Uncertainty principles compared for a three-term power-law potential in three dimensions

(a) A particle in three dimensions has H = −∇² + V with V = 2r − 10/r + 2/r² (ħ²/2m = 1). E₀ is its lowest energy. Find which inequalities for the kinetic energy T bound E₀, and how well.
(b) A particle in three dimensions has H = −∇² + V with V = 2r − 10/r + 4/r² (ħ²/2m = 1). E₀ is its lowest energy with angular momentum ℓ = 1. The rest is as in (a).
(c) A particle in three dimensions has H = −∇² + V with V = 2r − 10/r + 6/r² (ħ²/2m = 1). E₀ is its lowest energy with angular momentum ℓ = 2. The rest is as in (a).

Bounds are rounded outwards (lower ones down, upper ones up). Gaps and percentages come from the rounded numbers as printed.

(a) The ground state has no node, so work among radial states. Here ∇²ψ = ψ″ + 2ψ′/r, with weight r².

The radial field r^q has divergence (q + 2)r^(q − 1), so Cauchy–Schwarz gives 4T⟨r^(2q)⟩ ≥ (q + 2)²⟨r^(q − 1)⟩². The power means ⟨r^k⟩^(1/k) grow with k.

Hardy, q = −1. T ≥ (1/4)⟨1/r²⟩, so H ≥ U = 2r − 10/r + 9/(4r²), and
  r²(U + 41/4) = 2r³ + 41r²/4 − 10r + 9/4 = 2r(r − 1/2)² + (49/4)(r − 3/7)² ≥ 0
gives E₀ ≥ −41/4 = −10.25.

Coulomb, q = 0. With s = 1/⟨1/r⟩, T ≥ 1/s², while ⟨r⟩ ≥ s, ⟨1/r⟩ = 1/s and ⟨1/r²⟩ ≥ 1/s². So ⟨H⟩ ≥ F = 2s − 10/s + 3/s², and
  s²(F + 36/5) = 2s³ + 36s²/5 − 10s + 3 = 2s(s − 1/2)² + (147/16)(s − 4/7)² + s²/80 ≥ 0
gives E₀ ≥ −36/5 = −7.2.

Heisenberg, q = 1. With s = √⟨r²⟩, T ≥ 9/(4s²). But ⟨r⟩ ≤ s and ⟨1/r⟩ ≥ 1/s point the wrong way for 2r and −10/r, so the minimum of 2s − 10/s + 17/(4s²), about −4.280, is not shown to be a bound. Numerically it lies above E₀.

Sharing T. A share α holds off the attraction, as αT − 10⟨1/r⟩ ≥ −25/α by q = 0, and the rest uses q = 1/2, with s = ⟨r⟩ and T ≥ 25/(16s²). The best share is near 1. For α = 15/16 the rest is at least F = 2s + 537/(256s²), and
  s²(F − 23/6) = 2s³ − 23s²/6 + 537/256 = 2s(s − 5/4)² + (7/6)(s − 75/56)² + 9/1792 ≥ 0
gives E₀ ≥ −80/3 + 23/6 = −137/6 > −22.834.

Upper bound. The mean energy of any trial state is at least E₀. The state ψ = r e^(−ar) has ⟨rⁿ⁺¹⟩/⟨rⁿ⟩ = (n + 5)/(2a), and kinetic energy a²/3. So ⟨H⟩ = a²/3 + 5/a − 5a + 2a²/3, which has a minimum near a = 2.82, and a = 8/3 gives E₀ ≤ 64/27 + 15/8 − 40/3 + 128/27 = −313/72 < −4.347.

So −7.200 ≤ E₀ ≤ −4.347, a gap of 39% of the zero-point energy (7.32). Numerically (uncertified) E₀ ≈ −4.3918. On the same scale the lower bounds −10.250, −7.200 and −22.834 miss it by 80%, 38% and 252%, and the upper by 0.61%.

(b) Writing ψ = rYf(r), with Y a spherical harmonic, makes f a radial function in 5 dimensions, with ∇²f = f″ + 4f′/r and weight r⁴.

The radial field r^q has divergence (q + 4)r^(q − 1), so Cauchy–Schwarz gives 4T⟨r^(2q)⟩ ≥ (q + 4)²⟨r^(q − 1)⟩².

Hardy, q = −1. T ≥ (9/4)⟨1/r²⟩, so H ≥ U = 2r − 10/r + 25/(4r²), and
  r²(U + 44/25) = 2r³ + 44r²/25 − 10r + 25/4 = 2r(r − 1)² + (144/25)(r − 25/24)² ≥ 0
gives E₀ ≥ −44/25 = −1.76.

Coulomb, q = 0. With s = 1/⟨1/r⟩, T ≥ 4/s², while ⟨r⟩ ≥ s, ⟨1/r⟩ = 1/s and ⟨1/r²⟩ ≥ 1/s². So ⟨H⟩ ≥ F = 2s − 10/s + 8/s², and
  s²(F + 2/5) = 2s³ + 2s²/5 − 10s + 8 = (s − 6/5)²(2s + 79/20) + (5/4)(s − 34/25)² ≥ 0
gives E₀ ≥ −2/5 = −0.4.

Heisenberg, q = 1. With s = √⟨r²⟩, T ≥ 25/(4s²). But ⟨r⟩ ≤ s and ⟨1/r⟩ ≥ 1/s point the wrong way for 2r and −10/r, so the minimum of 2s − 10/s + 41/(4s²), about 0.8785, is not shown to be a bound. Numerically it lies above E₀.

Sharing T. A share α holds off the attraction, as αT − 10⟨1/r⟩ ≥ −25/(4α) by q = 0, and the rest uses q = 1/2, with s = ⟨r⟩ and T ≥ 81/(16s²). The best share is near 1. For α = 19/20 the rest is at least F = 2s + 1361/(320s²), and
  s²(F − 29/6) = 2s³ − 29s²/6 + 1361/320 = 2s(s − 5/3)² + (11/6)(s − 50/33)² + 4217/95040 ≥ 0
gives E₀ ≥ −125/19 + 29/6 = −199/114 > −1.746.

Upper bound. Take f = φ = r^(3/2) e^(−11r/4), so that f′/φ = 3/(2r) − 11/4. Averaging over the normalized φ², ⟨rⁿ⁺¹⟩/⟨rⁿ⟩ = 2(n + 8)/11, so ⟨1/r²⟩ = 121/168, ⟨1/r⟩ = 11/14 and ⟨r⟩ = 16/11. Then
  kinetic = ⟨121/16 − 33/(4r) + 9/(4r²)⟩ = 121/16 − 363/56 + 363/224 = 605/224
  potential = ⟨2r − 10/r + 4/r²⟩ = 32/11 − 55/7 + 121/42 = −955/462
and E₀ ≤ 605/224 − 955/462 = 4685/7392 < 0.634.

So −0.400 ≤ E₀ ≤ 0.634, a gap of 19% of the height above the bottom of the well (5.35). Numerically (uncertified) E₀ ≈ 0.6203. On the same scale the lower bounds −1.760, −0.400 and −1.746 miss it by 44%, 19% and 44%, and the upper by 0.26%.

(c) Writing ψ = r²Yf(r), with Y a spherical harmonic, makes f a radial function in 7 dimensions, with ∇²f = f″ + 6f′/r and weight r⁶.

The radial field r^q has divergence (q + 6)r^(q − 1), so Cauchy–Schwarz gives 4T⟨r^(2q)⟩ ≥ (q + 6)²⟨r^(q − 1)⟩².

Hardy, q = −1. T ≥ (25/4)⟨1/r²⟩, so H ≥ U = 2r − 10/r + 49/(4r²), and
  r²(U − 69/40) = 2r³ − 69r²/40 − 10r + 49/4 = (r − 5/3)²(2r + 49/60) + (33/8)(r − 14/9)² ≥ 0
gives E₀ ≥ 69/40 = 1.725.

Coulomb, q = 0. With s = 1/⟨1/r⟩, T ≥ 9/s², while ⟨r⟩ ≥ s, ⟨1/r⟩ = 1/s and ⟨1/r²⟩ ≥ 1/s². So ⟨H⟩ ≥ F = 2s − 10/s + 15/s², and
  s²(F − 8/3) = 2s³ − 8s²/3 − 10s + 15 = (s − 9/5)²(2s + 64/15) + (4/15)(s − 21/10)² ≥ 0
gives E₀ ≥ 8/3 > 2.666.

Heisenberg, q = 1. With s = √⟨r²⟩, T ≥ 49/(4s²). But ⟨r⟩ ≤ s and ⟨1/r⟩ ≥ 1/s point the wrong way for 2r and −10/r, so the minimum of 2s − 10/s + 73/(4s²), about 3.562, is not shown to be a bound. Numerically it lies above E₀.

Sharing T. A share α holds off the attraction, as αT − 10⟨1/r⟩ ≥ −25/(9α) by q = 0, and the rest uses q = 1/2, with s = ⟨r⟩ and T ≥ 169/(16s²). The best share is near 0.96. For α = 5/6 the rest is at least F = 2s + 745/(96s²), and
  s²(F − 95/16) = 2s³ − 95s²/16 + 745/96 = (s − 2)²(2s + 9/16) + (3/2)(s − 23/12)² ≥ 0
gives E₀ ≥ −10/3 + 95/16 = 125/48 > 2.604.

Upper bound. Take f = φ = r^(5/2) e^(−3r), so that f′/φ = 5/(2r) − 3. Averaging over the normalized φ², ⟨rⁿ⁺¹⟩/⟨rⁿ⟩ = (n + 12)/6, so ⟨1/r²⟩ = 18/55, ⟨1/r⟩ = 6/11 and ⟨r⟩ = 2. Then
  kinetic = ⟨9 − 15/r + 25/(4r²)⟩ = 9 − 90/11 + 45/22 = 63/22
  potential = ⟨2r − 10/r + 6/r²⟩ = 4 − 60/11 + 108/55 = 28/55
and E₀ ≤ 63/22 + 28/55 = 371/110 < 3.373.

So 2.666 ≤ E₀ ≤ 3.373, a gap of 13% of the height above the bottom of the well (5.36). Numerically (uncertified) E₀ ≈ 3.3627. On the same scale the lower bounds 1.725, 2.666 and 2.604 miss it by 31%, 13% and 14%, and the upper by 0.19%.